Grand potential of free fermions on the stacked dice lattice with two types of bond at T = 1

The infinite stacked dice lattice has sites A, B and C in each cell (r₁,r₂,r₃). With a bare letter meaning cell 0, the bonds of type 1 are the translates of A–A(0,0,1), A–B, A–B(−1,0,0), A–B(0,−1,0), B–C, B–C(−1,0,0), B–C(0,−1,0) and C–C(0,0,1); those of type 2 are the translates of B–B(0,0,1). Spinless fermions hop with the one-particle matrix h, whose elements are −2 on type 1 and −1 on type 2, with site energies −1 on A, C and 1 on B measured from the chemical potential. With Boltzmann's constant 1, bound W = −1/6 − T ln 2 − Ω, where Ω is the grand potential per site.

Bounds are rounded outwards (lower ones down, upper ones up), and the gaps between them come from the printed numbers.

Over h's eigenvalues ε, Ω = ⟨ε⟩/2 − T⟨ln 2cosh(ε/2T)⟩. So W is the mean of g(x) = ln cosh((1/2)√x) over the spectrum of x = h². As a sum of T ln(1 + x/ν²) over Matsubara frequencies ν, g has derivatives of alternating sign. The absolute entries of h map the site weights (3, 4, 3) to (39, 48, 39), at most 13 times as much, so x ≤ 169.

Summing the squares in a row of hᵏ gives the diagonal of h²ᵏ.
At A and C, h²: 5×2² + 1² = 21; h⁴: 21² + 3×8² + 6×6² + 13×4² = 1057; h⁶: 3×110² + 2×90² + 6×40² + 37² + 3×32² + 18×20² + 6×16² + 6×14² + 2×12² + 5×8² + 9×4² + 6×2² = 77229.
At B, h²: 6×2² + 3×1² = 27; h⁴: 27² + 6×8² + 12×6² + 2×2² + 2×1² = 1555; h⁶: 6×110² + 2×102² + 18×32² + 31² + 12×16² + 12×14² + 6×8² + 2×3² + 12×2² + 2×1² = 118677.

For k = 0, 1, …, the moments mₖ = ⟨xᵏ⟩ begin 1, 23, 1223, 91045, 8041671, 782293193, 80847973397, 8708576915831. The means of (169 − x)xᵏ begin 146, 2664, 115642, 7344934, 576749206, 51359576220.

A Gauss, Radau or Lobatto rule replaces the spectrum by a few weighted nodes with the same moments up to order K, fixing none, one or both ends of x's range as nodes. The others are the roots of a polynomial that is orthogonal under the weight which vanishes at those ends. The rule integrates a Hermite interpolant of g, whose remainder has one sign, so rules with a node at 0 give lower bounds and the others upper bounds.
K = 1: Lobatto gives (146/169) g(0) + (23/169) g(169), so W ≥ 0.790.
   Gauss gives g(23), so W ≤ 1.713.
K = 2: Radau gives (694/1223) g(0) + (529/1223) g(1223/23), so W ≥ 1.277.
   Radau gives 0.9685 g(1332/73) + 0.03153 g(169) ≈ 1.411 + 0.183, so W ≤ 1.594.
K = 3: Lobatto gives 0.5008 g(0) + 0.4886 g(43.41) + 0.01058 g(169) ≈ 0 + 1.272 + 0.061, so W ≥ 1.333.
   Gauss, from the roots of 347x² − 31458x + 299153, gives 0.82329 g(10.795) + 0.1767 g(79.86) ≈ 0.8121 + 0.6671, so W ≤ 1.480.
K = 4: Radau, from the roots of 299153x² − 36805199x + 772885804, gives 0.3781 g(0) + 0.5311 g(26.87) + 0.09080 g(96.17) ≈ 0 + 1.011 + 0.382, so W ≥ 1.393.
   Radau, from the roots of x² − 78.094x + 632.87, gives 0.7749 g(9.184) + 0.22133 g(68.91) + 0.0037334 g(169) ≈ 0.674 + 0.765 + 0.022, so W ≤ 1.461.

Gaps are relative to the last row's midpoint, W ≈ 1.42, and some odd K are skipped.
K | W ≥ | W ≤ | gap/W
5 | 1.403 | 1.437 | 2.4%
6 | 1.415 | 1.433 | 1.3%
7 | 1.4174 | 1.4264 | 0.63%
8 | 1.4205 | 1.4253 | 0.34%
10 | 1.4220 | 1.4235 | 0.11%
12 | 1.42248 | 1.42289 | 0.029%
14 | 1.42260 | 1.42273 | 0.0092%
These rules and 14 exact moments took 0.4 s. The high-temperature series begins 23/8 − 1223/192 + 18209/576 − 15189823/71680 ≈ −183.8, with growing terms. Over a range of T, K = 8 gives:
T | W ≥ | W ≤
4 | 0.641323 | 0.641324
2 | 1.040558 | 1.040634
1 | 1.4205 | 1.4253
1/2 | 1.673 | 1.706
1/4 | 1.806 | 1.873

Now reverse the hopping's sign on the bonds B–C and B–B(0,0,1) and their translates.
At A and C, h²: 5×2² + 1² = 21; h⁴: 21² + 8² + 13×4² + 6×2² = 737; h⁶: 2×78² + 2×66² + 62² + 37² + 2×24² + 4×16² + 20×12² + 3×8² + 12×6² + 9×4² = 31917.
At B, h²: 6×2² + 3×1² = 27; h⁴: 27² + 2×8² + 14×2² + 2×1² = 915; h⁶: 4×78² + 2×62² + 31² + 8×16² + 2×8² + 26×6² + 2×3² + 2×1² = 36117.
The moments become 1, 23, 2389/3, 33317, 1573063, 242683099/3, …, first differing at m₂. With the same K for both models, it takes K = 3 to prove that this lowers Ω, by W ≥ 1.514 against the old bound, W ≤ 1.480.